Which orbitals need the T2′ condition

Example 1: LiN at 1.48 Å (triplet), in 6-31G

LiN, with its nuclei 1.48 Å apart along z. We keep 6 electrons in 16 localized ROHF/6-31G orbitals of the triplet, and freeze 4 core electrons. Filled in Hartree–Fock: 1 = σ(Li–N), 2 = pz(N). Half filled: 3 = px(N), 4 = py(N). Empty: 5 = sp(Li), 6 = px(Li), 7 = py(Li), 8 = σ*(Li–N). Outer (empty, and beyond the valence shells): 9–12 = s, px, py, pz on Li; 13–16 = s, px, py, pz on N.

H is the Hamiltonian in these orbitals, defined by its integrals rounded to doubles, and E₀ is its lowest triplet energy, in this finite basis and not the continuum. Energies are in millihartree, measured from the Hartree–Fock energy, rounded to −61.74745 hartree. Hartree–Fock means the solution that our iterations reach, which need not be the lowest. Bounds are proved, rounding errors included, and other numbers are only computed. The bounds are rounded outwards, and the windows between them come from the printed numbers, as do percentages. A solve can stop short of its optimum, usually by under 0.1 millihartree, so two solves of the same program can differ slightly.

A lower bound L comes from a semidefinite program that writes H − L as a sum of squares, plus terms that vanish at this electron number and spin. The P, Q and G conditions supply the squares O†O in which O is a sum of terms a_p a_q (P), of terms a†_p a†_q (Q), or of terms a†_p a_q and a constant (G). The T2′ condition supplies (C + u)†(C + u) + (C + v)(C + v)†, whose three-body parts cancel. Here C is a sum of cubic terms a†_p a_q a_r, and u and v are sums of single annihilators. We take the state with S_z = S, and use the terms of T2′ that change S_z by ½. The dual program minimizes the energy over one- and two-electron density matrices that give the vanishing terms a zero mean and no allowed square a negative one. No real state need have these relaxed density matrices. A square's mean is a quadratic form in its coefficients, so each condition says that this form's matrix has no negative eigenvalue. To write it, we normal-order the terms with respect to Hartree–Fock, and count distinct products of spin-orbital operators as orthonormal.

An upper bound comes from a trial state, for which we try two or more choices of orbitals and starting point, suggested by a rough solve with T2′, and keep the most promising. Apart from the bound, we compute the state's second-order perturbation correction, from a random sample of its terms if there are too many to sum.

A selected-CI trial state of about 19,000 determinants in natural orbitals gives E₀ ≤ −93.39, and second-order perturbation theory would lower its energy by less than 0.01. P, Q and G give E₀ ≥ −106.64, so the window between the bounds is 13.25 wide.

The whole T2′ matrix has rows for 16³ = 4096 index triples pqr. It gives E₀ ≥ −93.88, a window of 0.49. To see which orbitals it needs, we now allow only the triples with at least two indices in a set A, and let u and v range over all orbitals. Each round tries adding each group of orbitals to A, and also loosening the rule so that a triple needs one index fewer in A, and keeps the change that gains most per new triple. We stop once we have 94% of the whole matrix's gain or 70% of its triples, or when only one group is left. A group's change in occupation is the sum of |occupation − Hartree–Fock occupation| over its orbitals.
group | orbitals | change in occupation in the trial state | in the relaxed density matrices of P, Q and G
σ(Li–N) | 1, 8 | 0.032 | 0.044
pz(N) | 2 | 1.012 | 1.000
half-filled(N) | 3, 4 | 0.928 | 0.882
empty(Li) | 5–7 | 0.074 | 0.081
outer s(Li) | 9 | 0.002 | 0.002
outer p(Li) | 10–12 | 0.008 | 0.010
outer s(N) | 13 | 0.005 | 0.006
outer p(N) | 14–16 | 0.028 | 0.033

Before trying a change, we find the lowest and the fifth-lowest eigenvalue of the enlarged T2′ matrix at the present relaxed density matrices, in thousandths. A negative eigenvalue is a violation, and any above −0.05 is shown as 0.

We start with pz(N), where the trial state changes the occupations most. That allows 1³ + 3·1²·15 = 46 triples and gives E₀ ≥ −106.63, a window of 13.24.

Round 1, with A = {2}.
change | new triples | lowest eigenvalue | fifth
σ(Li–N) | 332 | −3.4 | −2.8
half-filled(N) | 332 | −2.1 | −0.1
empty(Li) | 594 | 0 | 0
outer s(Li) | 130 | 0 | 0
outer p(Li) | 594 | 0 | 0
outer s(N) | 130 | 0 | 0
outer p(N) | 594 | −0.7 | −0.3
looser rule | 675 | −3.3 | −1.9
Gains (here and below, from the unrounded bounds), largest first: looser rule 1.1, σ(Li–N) 0.87, half-filled(N) 0.27, empty(Li) 0.00, outer s(Li) 0.00, outer p(Li) 0.00, outer s(N) 0.00, outer p(N) 0.00.
We add σ(Li–N), which allows 3³ + 3·3²·13 = 378 triples and gives E₀ ≥ −105.76, a window of 12.37.

Round 2, with A = {1, 2, 8}.
change | new triples | lowest eigenvalue | fifth
half-filled(N) | 572 | −6.4 | −5.0
empty(Li) | 918 | −2.6 | −1.7
outer s(Li) | 262 | −0.3 | −0.2
outer p(Li) | 918 | −1.0 | −0.8
outer s(N) | 262 | −2.0 | −1.4
outer p(N) | 918 | −2.5 | −2.1
looser rule | 1521 | −10.5 | −3.9
Gains, largest first: half-filled(N) 8.4, looser rule 6.9, outer p(N) 3.2, empty(Li) 1.9, outer s(N) 1.1, outer p(Li) 0.81, outer s(Li) 0.16.
We add half-filled(N), which allows 5³ + 3·5²·11 = 950 triples and gives E₀ ≥ −97.32, a window of 3.93.

Round 3, with A = {1–4, 8}.
change | new triples | lowest eigenvalue | fifth
empty(Li) | 1098 | −1.9 | −1.2
outer s(Li) | 346 | −0.3 | −0.1
outer p(Li) | 1098 | −0.8 | −0.4
outer s(N) | 346 | −1.7 | −0.7
outer p(N) | 1098 | −2.5 | −1.1
looser rule | 1815 | −4.0 | −1.5
Gains, largest first: looser rule 3.2, outer p(N) 2.8, empty(Li) 2.3, outer p(Li) 1.3, outer s(N) 1.1, outer s(Li) 0.26.
We add outer s(N), which allows 6³ + 3·6²·10 = 1296 triples and gives E₀ ≥ −96.26, a window of 2.87.

Round 4, with A = {1–4, 8, 13}.
change | new triples | lowest eigenvalue | fifth
empty(Li) | 1134 | −1.5 | −1.1
outer s(Li) | 370 | −0.2 | −0.1
outer p(Li) | 1134 | −0.5 | −0.4
outer p(N) | 1134 | −1.2 | −0.9
looser rule | 1800 | −1.9 | −1.3
Gains, largest first: looser rule 2.2, outer p(N) 1.9, empty(Li) 1.8, outer p(Li) 1.0, outer s(Li) 0.18.
We add outer p(N), which allows 9³ + 3·9²·7 = 2430 triples and gives E₀ ≥ −94.38, a window of 0.99.

So 59% of the triples gain 12.26 of the possible 12.76, or 96%.

Example 2: CoNH₂⁺ (quartet), in 6-31G

The definitions and methods carry over from above, with every symbol now referring to this example.

CoNH₂⁺. Its nuclei are fixed at these points, in Å:
Co 0 0 0.47
N 0 0 −1.28
H3 0 0.836 −1.865
H4 0 −0.836 −1.865
We keep 15 electrons in 30 localized ROHF/6-31G orbitals of the quartet, and freeze 20 core electrons. Filled in Hartree–Fock: 1 = dyz(Co), 2 = d(Co), 3 = σ(Co–N), 4 = px(N), 5 = σ(N–H3), 6 = σ(N–H4). Half filled: 7 = dxy(Co), 8 = dxz(Co), 9 = d′(Co). Empty: 10 = σ*(Co–N), 11 = σ*(N–H3), 12 = σ*(N–H4). Outer (empty, and beyond the valence shells): 13–24 = s, px, py, pz, px′, py′, pz′, dxy, dyz, dz², dxz, dx²−y² on Co; 25–28 = s, px, py, pz on N; 29 = s on H3; 30 = s on H4.

H is the Hamiltonian in these orbitals, defined by its integrals rounded to doubles, and E₀ is its lowest quartet energy, in this finite basis and not the continuum. Energies are in millihartree, measured from the Hartree–Fock energy, rounded to −1436.53167 hartree.

A selected-CI trial state of about 1 million determinants in natural orbitals gives E₀ ≤ −242.1, and second-order perturbation theory would lower its energy by 2.8. P, Q and G give E₀ ≥ −332.5, so the window between the bounds is 90.4 wide.

The whole T2′ matrix has rows for 30³ = 27000 index triples pqr. It gives E₀ ≥ −250.1, a window of 8.0. To see which orbitals it needs, we now allow only the triples with at least two indices in a set A, and let u and v range over all orbitals. Where two tries are the same up to symmetry, we may solve just one.
group | orbitals | change in occupation in the trial state | in the relaxed density matrices of P, Q and G
dyz(Co) | 1 | 0.037 | 0.473
d(Co) | 2 | 0.043 | 0.547
σ(Co–N) | 3, 10 | 0.090 | 0.294
px(N) | 4 | 0.100 | 0.337
N–H bonds | 5, 6, 11, 12 | 0.108 | 0.170
dxy(Co) | 7 | 0.017 | 0.465
dxz(Co) | 8 | 0.078 | 0.237
d′(Co) | 9 | 0.004 | 0.361
outer(Co) | 13–24 | 0.067 | 0.119
outer(N) | 25–28 | 0.034 | 0.050
outer(H3) | 29 | 0.002 | 0.004
outer(H4) | 30 | 0.002 | 0.004

Round 1, with A empty.
change | new triples | lowest eigenvalue | fifth
dyz(Co) | 88 | 0 | 0
d(Co) | 88 | 0 | 0
σ(Co–N) | 344 | 0 | 0
px(N) | 88 | 0 | 0
N–H bonds | 1312 | −9.5 | −7.0
dxy(Co) | 88 | 0 | 0
dxz(Co) | 88 | 0 | 0
d′(Co) | 88 | 0 | 0
outer(Co) | 9504 | −1.2 | −1.0
outer(N) | 1312 | 0 | 0
outer(H3) | 88 | 0 | 0
outer(H4) | 88 | 0 | 0
Gains (here and below, from the unrounded bounds), largest first: N–H bonds 4.3, outer(Co) 1.3, dyz(Co) 0.01, d(Co) 0.01, σ(Co–N) 0.01, px(N) 0.01, dxy(Co) 0.01, dxz(Co) 0.01, d′(Co) 0.01, outer(N) 0.01, outer(H3) 0.01, outer(H4) 0.01.
We add N–H bonds, which allows 4³ + 3·4²·26 = 1312 triples and gives E₀ ≥ −328.1, a window of 86.0.

Round 2, with A = {5, 6, 11, 12}.
change | new triples | lowest eigenvalue | fifth
dyz(Co) | 688 | −4.1 | −3.1
d(Co) | 688 | −1.0 | −0.6
σ(Co–N) | 1496 | −6.0 | −5.1
px(N) | 688 | −7.0 | −3.7
dxy(Co) | 688 | −1.8 | −0.9
dxz(Co) | 688 | −3.0 | −2.3
d′(Co) | 688 | −3.4 | −2.0
outer(Co) | 13536 | −6.6 | −5.4
outer(N) | 3424 | −5.7 | −3.2
outer(H3) | 688 | −0.9 | −0.7
outer(H4) | 688 | −0.9 | −0.7
looser rule | 8112 | −15.0 | −10.9
Gains, largest first: looser rule 18.2, outer(Co) 8.9, outer(N) 7.4, σ(Co–N) 5.9, px(N) 5.0, dyz(Co) 1.3, dxz(Co) 1.1, d′(Co) 0.84, outer(H3) 0.65, outer(H4) 0.65, d(Co) 0.28, dxy(Co) 0.22.
We add px(N), which allows 5³ + 3·5²·25 = 2000 triples and gives E₀ ≥ −323.1, a window of 81.0.

Round 3, with A = {4–6, 11, 12}.
change | new triples | lowest eigenvalue | fifth
dyz(Co) | 808 | −6.5 | −3.5
d(Co) | 808 | −21.1 | −1.7
σ(Co–N) | 1724 | −12.7 | −7.9
dxy(Co) | 808 | −21.8 | −2.2
dxz(Co) | 808 | −10.0 | −3.7
d′(Co) | 808 | −7.7 | −3.5
outer(Co) | 14184 | −10.9 | −6.7
outer(N) | 3832 | −6.0 | −3.3
outer(H3) | 808 | −1.0 | −0.6
outer(H4) | 808 | −1.0 | −0.6
looser rule | 9375 | −35.2 | −20.5
Gains, largest first: looser rule 22.0, outer(Co) 12.3, σ(Co–N) 12.1, outer(N) 8.0, dxz(Co) 2.4, dyz(Co) 1.8, d′(Co) 1.7, outer(H3) 0.82, outer(H4) 0.82, d(Co) 0.60, dxy(Co) 0.55.
We add σ(Co–N), which allows 7³ + 3·7²·23 = 3724 triples and gives E₀ ≥ −311.0, a window of 68.9.

Round 4, with A = {3–6, 10–12}.
change | new triples | lowest eigenvalue | fifth
dyz(Co) | 1012 | −12.4 | −5.6
d(Co) | 1012 | −24.2 | −3.4
dxy(Co) | 1012 | −27.1 | −3.1
dxz(Co) | 1012 | −14.5 | −6.2
d′(Co) | 1012 | −11.4 | −5.1
outer(Co) | 15048 | −13.8 | −8.1
outer(N) | 4504 | −4.3 | −3.2
outer(H3) | 1012 | −1.0 | −0.5
outer(H4) | 1012 | −1.0 | −0.5
looser rule | 11109 | −44.5 | −30.5
Gains, largest first: looser rule 25.3, outer(Co) 18.7, outer(N) 8.0, dxz(Co) 4.8, d′(Co) 4.0, dyz(Co) 3.6, d(Co) 1.8, dxy(Co) 1.4, outer(H3) 0.92, outer(H4) 0.92.
We add dxz(Co), which allows 8³ + 3·8²·22 = 4736 triples and gives E₀ ≥ −306.2, a window of 64.1.

Round 5, with A = {3–6, 8, 10–12}.
change | new triples | lowest eigenvalue | fifth
dyz(Co) | 1096 | −65.7 | −19.9
d(Co) | 1096 | −37.4 | −10.3
dxy(Co) | 1096 | −66.3 | −20.9
d′(Co) | 1096 | −39.9 | −6.9
outer(Co) | 15264 | −12.9 | −9.3
outer(N) | 4768 | −4.2 | −3.1
outer(H3) | 1096 | −1.0 | −0.5
outer(H4) | 1096 | −1.0 | −0.5
looser rule | 11616 | −55.0 | −34.1
Gains, largest first: looser rule 27.0, outer(Co) 21.0, outer(N) 7.4, dyz(Co) 6.7, d′(Co) 4.6, dxy(Co) 4.2, d(Co) 2.8, outer(H3) 0.93, outer(H4) 0.93.
We add dyz(Co), which allows 9³ + 3·9²·21 = 5832 triples and gives E₀ ≥ −299.5, a window of 57.4.

Round 6, with A = {1, 3–6, 8, 10–12}.
change | new triples | lowest eigenvalue | fifth
d(Co) | 1168 | −52.7 | −5.8
dxy(Co) | 1168 | −55.9 | −8.0
d′(Co) | 1168 | −33.0 | −8.0
outer(Co) | 15336 | −13.2 | −9.4
outer(N) | 4984 | −4.3 | −3.8
outer(H3) | 1168 | −1.0 | −0.5
outer(H4) | 1168 | −1.0 | −0.5
looser rule | 11907 | −117.6 | −21.3
Gains, largest first: looser rule 33.3, outer(Co) 24.8, d′(Co) 8.0, outer(N) 7.6, d(Co) 5.7, dxy(Co) 5.3, outer(H3) 1.0, outer(H4) 1.0.
We add d′(Co), which allows 10³ + 3·10²·20 = 7000 triples and gives E₀ ≥ −291.5, a window of 49.4.

Round 7, with A = {1, 3–6, 8–12}.
change | new triples | lowest eigenvalue | fifth
d(Co) | 1228 | −55.9 | −12.6
dxy(Co) | 1228 | −77.7 | −11.5
outer(Co) | 15264 | −11.2 | −8.2
outer(N) | 5152 | −3.8 | −3.3
outer(H3) | 1228 | −0.9 | −0.5
outer(H4) | 1228 | −0.9 | −0.5
looser rule | 12000 | −94.8 | −19.0
Gains, largest first: looser rule 30.4, outer(Co) 24.5, d(Co) 10.2, dxy(Co) 10.2, outer(N) 7.0, outer(H3) 0.98, outer(H4) 0.98.
We add d(Co), which allows 11³ + 3·11²·19 = 8228 triples and gives E₀ ≥ −281.2, a window of 39.1.

Round 8, with A = {1–6, 8–12}.
change | new triples | lowest eigenvalue | fifth
dxy(Co) | 1276 | −9.5 | −6.9
outer(Co) | 15048 | −11.5 | −6.0
outer(N) | 5272 | −3.2 | −2.6
outer(H3) | 1276 | −0.9 | −0.4
outer(H4) | 1276 | −0.9 | −0.4
looser rule | 11913 | −13.5 | −10.3
Gains, largest first: looser rule 25.6, outer(Co) 22.2, dxy(Co) 17.3, outer(N) 6.9, outer(H3) 0.94, outer(H4) 0.94.
We add dxy(Co), which allows 12³ + 3·12²·18 = 9504 triples and gives E₀ ≥ −264.0, a window of 21.9.

Round 9, with A = {1–12}.
change | new triples | lowest eigenvalue | fifth
outer(Co) | 14688 | −4.5 | −3.9
outer(N) | 5344 | −2.8 | −1.8
outer(H3) | 1312 | −0.8 | −0.4
outer(H4) | 1312 | −0.8 | −0.4
looser rule | 11664 | −4.3 | −3.9
Gains, largest first: looser rule 13.2, outer(Co) 11.3, outer(N) 6.1, outer(H3) 0.89, outer(H4) 0.89.
We add outer(N), which allows 16³ + 3·16²·14 = 14848 triples and gives E₀ ≥ −257.9, a window of 15.8.

Round 10, with A = {1–12, 25–28}.
change | new triples | lowest eigenvalue | fifth
outer(Co) | 11808 | −3.7 | −3.3
outer(H3) | 1336 | −0.8 | −0.4
outer(H4) | 1336 | −0.8 | −0.4
looser rule | 9408 | −3.5 | −3.3
Gains, largest first: looser rule 7.6, outer(Co) 7.4, outer(H3) 0.70, outer(H4) 0.70.
We loosen the rule to at least one index in A, which allows 30³ − 14³ = 24256 triples and gives E₀ ≥ −250.3, a window of 8.2.

So 90% of the triples gain 82.2 of the possible 82.4, or 100%.

Example 3: H₂N···Cl···H with Cl 2.14 Å from N and 1.74 Å from H5 (doublet), in 6-31G

The definitions and methods carry over from above, with every symbol now referring to this example.

The reacting complex H₂N···Cl···H, with Cl 2.14 Å from N and 1.74 Å from H5, in a straight line. Its nuclei are fixed at these points, in Å:
Cl 0.673 0.008 0
N −1.465 0.104 0
H3 −1.795 −0.394 0.817
H4 −1.795 −0.394 −0.817
H5 2.411 −0.071 0
We keep 15 electrons in 22 localized ROHF/6-31G orbitals of the doublet, and freeze 12 core electrons. Filled in Hartree–Fock: 1 = s(Cl), 2 = p(Cl), 3 = pz(Cl), 4 = σ(Cl–H5), 5 = sp(N), 6 = σ(N–H3), 7 = σ(N–H4). Half filled: 8 = p(N). Empty: 9 = σ*(Cl–H5), 10 = σ*(N–H3), 11 = σ*(N–H4). Outer (empty, and beyond the valence shells): 12–15 = s, px, py, pz on Cl; 16–19 = s, px, py, pz on N; 20 = s on H3; 21 = s on H4; 22 = s on H5.

H is the Hamiltonian in these orbitals, defined by its integrals rounded to doubles, and E₀ is its lowest doublet energy, in this finite basis and not the continuum. Energies are in millihartree, measured from the Hartree–Fock energy, rounded to −515.47923 hartree.

A selected-CI trial state of about 1.8 million determinants in localized orbitals gives E₀ ≤ −194.4, and second-order perturbation theory would lower its energy by 0.35. P, Q and G give E₀ ≥ −241.6, so the window between the bounds is 47.2 wide.

The whole T2′ matrix has rows for 22³ = 10648 index triples pqr. It gives E₀ ≥ −196.2, a window of 1.8. To see which orbitals it needs, we now allow only the triples with all three indices in a set A, and let u and v range over all orbitals. Each round tries adding each group of orbitals to A, and keeps the change that gains most.
group | orbitals | change in occupation in the trial state | in the relaxed density matrices of P, Q and G
filled(Cl) | 1–3 | 0.044 | 0.083
σ(Cl–H5) | 4, 9 | 0.272 | 0.327
sp(N) | 5 | 0.042 | 0.108
N–H bonds | 6, 7, 10, 11 | 0.111 | 0.150
p(N) | 8 | 0.009 | 0.057
outer s(Cl) | 12 | 0.008 | 0.013
outer p(Cl) | 13–15 | 0.027 | 0.036
outer s(N) | 16 | 0.005 | 0.007
outer p(N) | 17–19 | 0.022 | 0.031
outer(H) | 20–22 | 0.006 | 0.011

We also find the excess pair energy: how much lower the relaxed density matrices put the mean of H's double excitations ij → ab, from occupied to empty orbitals, than the trial state does. It counts the excitations whose four indices would contain an allowed triple for the first time. We leave it out where it is negligible for every change, and altogether if the relaxed one-electron density matrix, with either none or all of the triples, is far from the trial state's.

We start with σ(Cl–H5) and N–H bonds, where the trial state changes the occupations most. That allows 6³ = 216 triples and gives E₀ ≥ −241.1, a window of 46.7.

Round 1, with A = {4, 6, 7, 9–11}.
change | new triples | lowest eigenvalue | fifth | excess pair energy
filled(Cl) | 513 | −2.7 | −2.2 | 4.4
sp(N) | 127 | −6.5 | −5.5 | 3.7
p(N) | 127 | −5.5 | −3.5 | 4.4
outer s(Cl) | 127 | −0.4 | −0.3 | 0.5
outer p(Cl) | 513 | −0.9 | −0.6 | 2.7
outer s(N) | 127 | −0.7 | −0.5 | 0.3
outer p(N) | 513 | −2.9 | −2.3 | 5.5
outer(H) | 513 | −2.0 | −1.7 | 2.2
Gains (here and below, from the unrounded bounds), largest first: sp(N) 2.7, p(N) 1.4, outer p(N) 1.3, outer(H) 0.76, filled(Cl) 0.44, outer s(N) 0.17, outer p(Cl) 0.14, outer s(Cl) 0.04.
We add sp(N), which allows 7³ = 343 triples and gives E₀ ≥ −238.3, a window of 43.9.

Round 2, with A = {4–7, 9–11}.
change | new triples | lowest eigenvalue | fifth | excess pair energy
filled(Cl) | 657 | −4.5 | −3.0 | 4.9
p(N) | 169 | −9.2 | −7.0 | 4.0
outer s(Cl) | 169 | −0.7 | −0.4 | 0.6
outer p(Cl) | 657 | −1.5 | −1.2 | 2.9
outer s(N) | 169 | −1.7 | −1.2 | 2.7
outer p(N) | 657 | −3.9 | −2.5 | 8.6
outer(H) | 657 | −2.1 | −1.6 | 2.4
Gains, largest first: outer p(N) 3.3, p(N) 2.8, outer(H) 1.8, filled(Cl) 1.2, outer s(N) 0.79, outer p(Cl) 0.42, outer s(Cl) 0.13.
We add outer p(N), which allows 10³ = 1000 triples and gives E₀ ≥ −235.1, a window of 40.7.

Round 3, with A = {4–7, 9–11, 17–19}.
change | new triples | lowest eigenvalue | fifth | excess pair energy
filled(Cl) | 1197 | −5.8 | −4.6 | 5.7
p(N) | 331 | −10.2 | −7.7 | 2.9
outer s(Cl) | 331 | −0.9 | −0.7 | 0.9
outer p(Cl) | 1197 | −2.5 | −1.8 | 3.1
outer s(N) | 331 | −2.2 | −1.7 | 1.8
outer(H) | 1197 | −2.7 | −2.1 | 2.2
Gains, largest first: p(N) 5.9, outer(H) 3.5, filled(Cl) 2.7, outer s(N) 2.2, outer p(Cl) 0.98, outer s(Cl) 0.31.
We add p(N), which allows 11³ = 1331 triples and gives E₀ ≥ −229.2, a window of 34.8.

Round 4, with A = {4–11, 17–19}.
change | new triples | lowest eigenvalue | fifth | excess pair energy
filled(Cl) | 1413 | −8.9 | −7.2 | 5.6
outer s(Cl) | 397 | −1.6 | −1.1 | 0.7
outer p(Cl) | 1413 | −3.7 | −2.9 | 2.8
outer s(N) | 397 | −2.7 | −1.5 | 1.5
outer(H) | 1413 | −2.6 | −2.2 | 2.1
Gains, largest first: filled(Cl) 5.7, outer(H) 4.4, outer s(N) 4.1, outer p(Cl) 2.0, outer s(Cl) 0.69.
We add filled(Cl), which allows 14³ = 2744 triples and gives E₀ ≥ −223.5, a window of 29.1.

Round 5, with A = {1–11, 17–19}.
change | new triples | lowest eigenvalue | fifth | excess pair energy
outer s(Cl) | 631 | −4.1 | −2.5 | 4.1
outer p(Cl) | 2169 | −5.0 | −4.6 | 6.7
outer s(N) | 631 | −3.2 | −1.6 | 1.7
outer(H) | 2169 | −3.0 | −2.5 | 2.3
Gains, largest first: outer p(Cl) 6.7, outer s(N) 5.6, outer(H) 5.6, outer s(Cl) 2.9.
We add outer p(Cl), which allows 17³ = 4913 triples and gives E₀ ≥ −216.8, a window of 22.4.

Round 6, with A = {1–11, 13–15, 17–19}.
change | new triples | lowest eigenvalue | fifth | excess pair energy
outer s(Cl) | 919 | −4.8 | −2.8 | 1.4
outer s(N) | 919 | −3.0 | −1.6 | 1.5
outer(H) | 3087 | −2.8 | −2.4 | 2.2
Gains, largest first: outer s(Cl) 6.8, outer(H) 6.4, outer s(N) 6.1.
We add outer s(Cl), which allows 18³ = 5832 triples and gives E₀ ≥ −210.0, a window of 15.6.

Round 7, with A = {1–15, 17–19}.
change | new triples | lowest eigenvalue | fifth | excess pair energy
outer s(N) | 1027 | −2.7 | −1.6 | 1.4
outer(H) | 3429 | −2.5 | −2.2 | 2.1
Gains, largest first: outer(H) 7.6, outer s(N) 6.1.
We add outer(H), which allows 21³ = 9261 triples and gives E₀ ≥ −202.4, a window of 8.0.

So 87% of the triples gain 39.2 of the possible 45.4, or 86%.